Weighted clusters for a compass-type model on the J₁–J₂–J₃ triangular lattice, K = (1, 0.6, 0.5)

Spins 1/2 with Pauli matrices σ = (X, Y, Z) sit on the infinite J₁–J₂–J₃ triangular lattice. Its 2D cell has one site (A), and A(1,0) is A shifted by (1,0) cells. Each cell's nine bonds form three symmetry classes:
class 1, K₁ = 1: x-bonds A–A(1,0), A–A(0,1), A–A(1,−1) (first neighbours, making a connected net)
class 2, K₂ = 0.6: y-bonds A–A(1,1), A–A(2,−1), A–A(1,−2) (second neighbours, making separate nets)
class 3, K₃ = 0.5: x-bonds A–A(2,0), A–A(0,2), A–A(2,−2) (third neighbours, making separate nets)
H = Σ K σᵞᵢσᵞⱼ counts each bond once. Here γ is the bond's own axis. Bound the ground-state energy per site, e.

Bounds are rounded outwards (lower ones down, upper ones up), and a tiny safety margin can shift even round values. Unless stated otherwise, gaps and percentages come from the printed numbers.

Let k₁, k₂, k₃ be the means of ⟨σᵞσᵞ⟩ over each class. Then e = 3k₁ + 1.8 k₂ + 1.5 k₃. A site's half of its bonds splits by axis into anticommuting sums, with norms (4.5, 1.8) at A. Their squares add, so e ≥ −√(4.5² + 1.8²) ≥ −4.8467.

Any state bounds e from above. These repeat a unit along the given cell vectors, perhaps with commuting or disjoint gates on top, so that interval arithmetic can evaluate them on the infinite lattice.
optimized unit | repeated by | e ≤
six unentangled spins | (3,−3) (1,1) | −1.7 + 10⁻⁶
six spins with 54 commuting gates exp(−iθSᶻSᶻ), one a bond, in local axes | (3,−3) (1,1) | −1.7351
one 15-site cluster | (3,−3) (1,4) | −1.7195
one 15-site cluster joined by three 4-site gates | (3,−3) (1,4) | −1.7227

For Anderson's cluster bound, spread one cell's total couplings, 3 for k₁, 1.8 for k₂ and 1.5 for k₃, over the matching terms in a cluster, to make an operator W. Averaged over its symmetry copies, ⟨W⟩ = e in the ground state, so e ≥ λ for its lowest eigenvalue λ. The weights can be tuned, and other terms added with weights that cancel over equivalent places, since neither changes that average. These are six of 50 clusters tried with tuned weights, each the best trade-off of bound and simplicity in its size range, except III, picked as a weaker contrast:
I, A with four of its 18 neighbours: A, A(−1,0), A(0,−1), A(−1,1), A(1,0)
II, a 5-site simplex with two of its 28 neighbours: A, A(1,0), A(−1,0), A(0,−1), A(1,−1), A(0,−2), A(2,−2)
III, A with six of its 18 neighbours: A, A(1,0), A(−1,0), A(0,1), A(0,−1), A(1,−1), A(−1,1)
IV, a 5-site simplex with four of its 28 neighbours: A, A(1,0), A(−1,0), A(0,−1), A(1,−1), A(0,−2), A(2,−2), A(1,−3), A(2,−3)
V, a 5-site simplex with six of its 30 neighbours: A, A(1,0), A(−1,0), A(0,1), A(0,−1), A(1,−1), A(−1,1), A(2,−1), A(−2,1), A(1,−2), A(−1,2)
VI, A with twelve of its 18 neighbours: A, A(1,0), A(−1,0), A(0,1), A(0,−1), A(1,−1), A(−1,1), A(1,1), A(−1,−1), A(2,−1), A(−2,1), A(1,−2), A(−1,2)

The table has certified lower bounds on e, with the number of free weights in brackets. The gap is from a row's best bound to the best trial state's energy, relative to that energy's magnitude, 1.7351.
cluster | sites | bonds by class | equal weights | tuned weights | added pair terms | added four-site terms | gap | seconds
I | 5 | 6+3+1 | −3.6665 | −2.0855 (4) | −2.0834 (12) | −2.0736 (21) | 20% | 0.1
II | 7 | 9+6+4 | −2.5812 | −1.9226 (8) | −1.9224 (24) | −1.9216 (165) | 11% | 1
III | 7 | 12+6+3 | −3.1236 | −1.9889 (1) | −1.9889 (3) | −1.9889 (6) | 15% | 0.4
IV | 9 | 12+10+6 | −3.1051 | −1.9101 (13) | −1.9090 (45) | not run | 10% | 4
V | 11 | 20+12+11 | −2.1092 | −1.8796 (11) | −1.8572 (36) | not run | 7.0% | 3
VI | 13 | 24+18+15 | −2.5078 | −1.8588 (5) | −1.8271 (15) | not run | 5.3% | 14
On VI, tuned weights close 84% of the gap from −2.5078 and added pair terms 4.1%.

Number the sites of VI from 1 to 13. Each row's terms share its weight evenly.
for | terms | equal weight | mean in a ground state of that W | tuned weight
k₁ | 1–2, 1–3, 1–4, 1–5, 1–6, 1–7 | 0.75 | −0.952 | 1.129
k₁ | 2–4, 2–6, 3–5, 3–7, 4–7, 5–6 | 0.75 | 0.933 | 1.058
k₁ | 2–8, 2–10, 3–9, 3–11, 4–8, 4–13, 5–9, 5–12, 6–10, 6–12, 7–11, 7–13 | 1.5 | −0.953 | 0.813
k₂ | 1–8, 1–9, 1–10, 1–11, 1–12, 1–13 | 0.6 | −0.066 | 0.524
k₂ | 2–5, 2–7, 3–4, 3–6, 4–6, 5–7 | 0.6 | −0.162 | 1.011
k₂ | 8–10, 8–13, 9–11, 9–12, 10–12, 11–13 | 0.6 | −0.109 | 0.265
k₃ | 2–3, 4–5, 6–7 | 0.3 | 0.933 | 0.418
k₃ | 2–12, 2–13, 3–12, 3–13, 4–10, 4–11, 5–10, 5–11, 6–8, 6–9, 7–8, 7–9 | 1.2 | −0.953 | 1.082
Equal weights let k₁ be −0.953 on 2–8 but 0.933 on the equivalent 2–4. Tuning gives these two terms the weights 0.068 and 0.18, and both means become −0.323 in a mixture of the tuned W's lowest states. With these rounded weights, interval Cholesky factorization proves W ≥ −1.8590, so e ≥ −1.8590. The table's −1.8588 comes from a separate certificate, with the weights tuned to seven decimals.

That optimum still tells apart operators that the lattice makes equivalent. Added terms equalize the sets (a) and (b) in turn, each the best of up to four tried, using four of the ten further free weights.
set | added terms | mean just before its turn | weight
(a) | X₁X₈, X₁X₁₀, X₁X₁₂, X₁X₉, X₁X₁₁, X₁X₁₃ | 0.598 | −0.156
(a) | X₃X₄, X₃X₆, X₄X₆, X₂X₅, X₂X₇, X₅X₇ | 0.859 | 0.102
(a) | X₈X₁₀, X₉X₁₂, X₉X₁₁, X₁₁X₁₃, X₁₀X₁₂, X₈X₁₃ | 0.669 | 0.054
(b) | Z₁Z₈, Z₁Z₁₀, Z₁Z₁₂, Z₁Z₉, Z₁Z₁₁, Z₁Z₁₃ | 0.182 | −0.005
(b) | Z₃Z₄, Z₃Z₆, Z₄Z₆, Z₂Z₅, Z₂Z₇, Z₅Z₇ | 0.236 | 0.047
(b) | Z₈Z₁₀, Z₉Z₁₂, Z₉Z₁₁, Z₁₁Z₁₃, Z₁₀Z₁₂, Z₈Z₁₃ | 0.159 | −0.042
The eight earlier weights are now 1.208, 1.009, 0.783, 0.671, 0.828, 0.301, 0.461, 1.039. With this rounding, W ≥ −1.8276, so e ≥ −1.8276, a gain of 0.0314. With unrounded weights, the two steps bring 95% and 5% of the gain. The table's −1.8271 comes from a separate certificate, with all 15 free weights tuned to seven decimals.

The best lower bound is the table's entry for VI with added pair terms, whose certificate isn't printed. So −1.8271 ≤ e ≤ −1.7351, which is 0.0351 to 0.1271 below the unentangled state's −1.7.
uncertified mean | optimum of cluster VI | best trial state | difference × coefficient in e
k₁ | −0.3226 | −0.3265 | −0.0117
k₂ | −0.2089 | −0.1477 | 0.1102
k₃ | −0.3222 | −0.3265 | −0.0065
The last column adds up to 0.0920, which is cluster VI's gap.

Retuning cluster V, without added terms, at other values of K₂ gives these bounds, beside its uncertified means:
K₂ | e ≥ | k₁ | k₂ | k₃
0 | −1.5001 | −0.33 | −0.002 | −0.33
0.2 | −1.6139 | −0.33 | −0.20 | −0.33
0.4 | −1.7413 | −0.33 | −0.22 | −0.33
0.8 | −2.0266 | −0.32 | −0.25 | −0.32
1 | −2.1809 | −0.31 | −0.26 | −0.31
1.4 | −2.5065 | −0.30 | −0.28 | −0.30
Used as a trial state at another K₂, the original ground state has energy e + (3k₂)(K₂ − 0.6), which can't be below that row's bound. Since e ≤ −1.7351, K₂ = 1.4 gives k₂ ≥ (−2.5065 + 1.7351)/2.4 ≥ −0.322 and K₂ = 0 gives k₂ ≤ (−1.5001 + 1.7351)/(−1.8) ≤ −0.130.